Particular solutions in a convex quadrilateral

The vertices are A(0, 0), B(2, 0), C(3, 2) and D(1, 1), anticlockwise. Enclose the lowest eigenvalues of the continuum −∇² with hard walls.

Bounds are rounded outwards (lower ones down, upper ones up), and the relative error ε is rounded up.

In polar coordinates about a corner, with θ = 0 on the next side and continuous across the polygon, write [ν] = J_ν(3.22r) sin νθ. If ν is a multiple of 180°/angle, this vanishes on both adjacent sides. The sum u of the terms below solves −∇²u = 3.22²u exactly, and is fitted to be small on the walls. Every fit starts from an accurate finite-element estimate of the level.

corner | angle | terms | r, θ at (1.6, 0.6) | value there
A | 45° | −0.2[4] | 1.709, 20.6° | −0.0786
B | 116.57° | 1.65[1.544] − 0.05[3.088] + 0.39[4.633] + 0.1[6.177] | 0.7211, 60.3° | 0.8409
C | 36.87° | −0.13[4.882] | 1.980, 18.4° | −0.0489
D | 161.57° | 0.44[1.114] − 0.23[2.228] − 0.03[3.342] + 0.13[4.456] + 0.2[5.571] | 0.7211, 101.3° | 0.2852

side | u at its midpoint, corner by corner | proved bound on its size along the side
AB | 0.0145 − 0.0177 = −0.0032 | 0.019
BC | 0.0466 − 0.0516 = −0.0050 | 0.018
CD | 0.013 − 0.027 = −0.014 | 0.030
DA | −0.010 + 0.008 = −0.002 | 0.029

On the disc of radius 0.6 about (1.6, 0.6), the angular mean of u is 0.999 J₀(3.22r), whose square integrates to 0.999²π×0.6²(J₀² + J₁²), with J₀ = 0.263 and J₁ = 0.580 at the rim. So ‖u‖ ≥ 0.676. Then ε = (wall maximum)√area/‖u‖ ≤ 0.030√2.5/0.676 ≤ 0.071, and Moler–Payne puts a level between 3.22²/(1 ± ε), in [9.6, 11.2]. It is λ₁, since finite elements prove λ₂ ≥ 19.1. Longer sums, with the wavenumber refitted, give:

terms | relative error ε | lower | upper | time
16 | 0.036 | 10.09 | 10.85 | 90 ms
24 | 0.00023 | 10.5032 | 10.5081 | 0.1 s
32 | 0.00011 | 10.5045 | 10.5069 | 0.2 s
40 | 1.1×10⁻⁵ | 10.50555 | 10.50580 | 0.2 s
48 | 3.1×10⁻⁶ | 10.505642 | 10.505708 | 0.3 s

With one corner left out and all 32 terms placed at the others, ε is 0.019 without D (ν = 1.114), 0.0080 without B (ν = 1.544), 0.0021 without A (ν = 4) and 0.00026 without C (ν = 4.882).

Higher levels are enclosed in the same way, and numbered by finite-element bounds on their neighbours.

level | the one before ≤ | the next ≥ | ε, 48 terms | enclosure
2 | 10.6 | 27.4 | 1.2×10⁻⁶ | 19.292664 to 19.292712
3 | 19.3 | 33.3 | 5.1×10⁻⁶ | 27.78004 to 27.78033
4 | 27.8 | 38.4 | 6.8×10⁻⁶ | 33.90170 to 33.90217